Building a superpotential for a sum of two powers, one function at a time

In the continuum in three dimensions, H = −∇² + V(r) (ħ = 1, mass ½), with V(r) = √r − 15/√r. Bound the lowest level E with ℓ = 0 and with ℓ = 1 by factorizing H. Errors are relative to the kinetic energy.

Bounds are rounded outwards (lower ones down, upper ones up); bounds on L may have an extra margin. Errors come from the printed numbers, unless stated otherwise.

For ℓ = 0 and any φ(r), let A = d/dr − 1/r + φ. On reduced radial functions H = A†A + L, where L = V + φ′ + 2φ/r − φ², so E ≥ inf L (Barta), as A†A ≥ 0. If the solution of Au = 0 has a finite norm and energy, it gives the upper bound ⟨L⟩. Maximizing inf L is a convex problem. Of 29 candidate terms, each step adds the one that does best and can be rounded and proved in interval arithmetic, with near ties going to the shorter formula. A few of the others, picked by rank, are compared with it, using unrounded and uncertified optima. The tables give each step's bounds, L at a few radii, and the time to round and prove the lower bound. Errors are measured from the middle of the node count's interval.

1. Alone, a constant leaves an error of 25%. Using 1/(2 + r) instead would make it 1.7 times as large, and using e^(−0.5r) instead would make it 1.9 times as large. With φ = 2.5, L = 5/r − 15/√r − 6.25 + √r ≥ −16.85, tightest at r ≈ 0.42. Here u = r exp(−2.5r).
2. Adding 1/(0.5 + r) removes 94% of the error. That gain would be 95% as large with e^(−2r), 76% with r e^(−0.25r²) and under 1% with 1/r. With φ = 3.5 − 1.135/(0.5 + r), L = 7/r − 15/√r − 12.25 + √r − 2.27/(r(0.5 + r)) + 7.945/(0.5 + r) − 0.153225/(0.5 + r)² ≥ −15.54, tightest at r ≈ 0.24 and 0.88. Here u = r (0.5 + r)^(1.135) exp(−3.5r).
3. Adding r e^(−5r) removes 66% of the error. That gain would be about as large with r/(0.04 + r²), 20% with r e^(−0.25r²) and under 1% with 1/r. With φ = 3.6 − 1.304/(0.5 + r) + 1.29r e^(−5r), L = 7.2/r − 15/√r − 12.96 + √r − 2.608/(r(0.5 + r)) + 9.3888/(0.5 + r) − 0.396416/(0.5 + r)² + 3.87e^(−5r) − 15.738r e^(−5r) + 3.36432r e^(−5r)/(0.5 + r) − 1.6641r²e^(−10r) ≥ −15.483, tightest at r ≈ 0.52 and 1.1.

A validated node count gives −15.454018 < E < −15.454017, with a kinetic energy near 5.65.
step | lower | error | upper | error | L(0.08) | L(0.29) | L(0.55) | L(0.91) | L(2) | time
1 | −16.85 | 25% | −15.30 | 2.7% | 3.50 | −16.32 | −16.64 | −15.53 | −12.94 | 6 ms
2 | −15.54 | 1.5% | −15.4517 | 0.041% | −13.180 | −15.525 | −15.510 | −15.539 | −15.243 | 20 ms
3 | −15.483 | 0.51% | −15.45359 | 0.0076% | −14.851 | −15.463 | −15.483 | −15.479 | −15.383 | 50 ms

Refitting without one term multiplies the final unrounded error by 130 (a constant), 19 (1/(0.5 + r)) and 3.1 (r e^(−5r)). At step 2 the dual optimum (uncertified), the lowest-energy distribution that these terms can't rule out, puts probabilities 0.41 and 0.59 at r ≈ 0.243 and 0.852. Its ⟨r⟩ ≈ 0.602 and ⟨V⟩ ≈ −21.3 compare with the true 0.597 and −21.1.

For ℓ = 1, L = V + φ′ + 4φ/r − φ².

1. Alone, a constant leaves an error of 13%. Using 1/(5 + r) instead would make it 1.7 times as large, and using e^(−0.2r) instead would make it 1.8 times as large. With φ = 2, L = 8/r − 15/√r − 4 + √r ≥ −10.01, tightest at r ≈ 1.0. Here u = r² exp(−2r).
2. Adding 1/(1 + r) removes 97% of the error. That gain would be 97% as large with e^(−r). With φ = 2.9 − 1.992/(1 + r), L = 11.6/r − 15/√r − 8.41 + √r − 7.968/(r(1 + r)) + 11.5536/(1 + r) − 1.976064/(1 + r)² ≥ −9.52, tightest at r ≈ 0.56 and 1.5. Here u = r² (1 + r)^(1.992) exp(−2.9r).
3. Adding e^(−r) removes 64% of the error. That gain would be 79% as large with r/(4 + r²). With φ = 3.26 − 3.425/(1 + r) + 0.9665e^(−r), L = 13.04/r − 15/√r − 10.6276 + √r − 13.7/(r(1 + r)) + 22.331/(1 + r) − 8.305625/(1 + r)² + 3.866e^(−r)/r − 7.26808e^(−r) + 6.620525e^(−r)/(1 + r) − 0.93412225e^(−2r) ≥ −9.5108, tightest at r ≈ 0.46, 1.2 and 3.9.

A validated node count gives −9.5055745 < E < −9.5055744, with a kinetic energy near 3.89.
step | lower | error | upper | error | L(0.3) | L(0.73) | L(1.2) | L(1.7) | L(3) | time
1 | −10.01 | 13% | −9.449 | 1.5% | −4.17 | −9.74 | −9.93 | −9.49 | −8.26 | 10 ms
2 | −9.52 | 0.37% | −9.50543 | 0.0037% | −9.294 | −9.513 | −9.516 | −9.515 | −9.371 | 20 ms
3 | −9.5108 | 0.13% | −9.505554 | 0.00053% | −9.4420 | −9.5046 | −9.5106 | −9.5065 | −9.5048 | 70 ms

At step 3 the dual optimum (uncertified), the lowest-energy distribution that these terms can't rule out, puts probabilities 0.1492, 0.8331 and 0.0177 at r ≈ 0.4550, 1.285 and 3.763. Its ⟨r⟩ ≈ 1.21 and ⟨V⟩ ≈ −13.4 compare with the true 1.22 and −13.4.

These factorizations alone put the excitation energy between 5.942 and 5.978.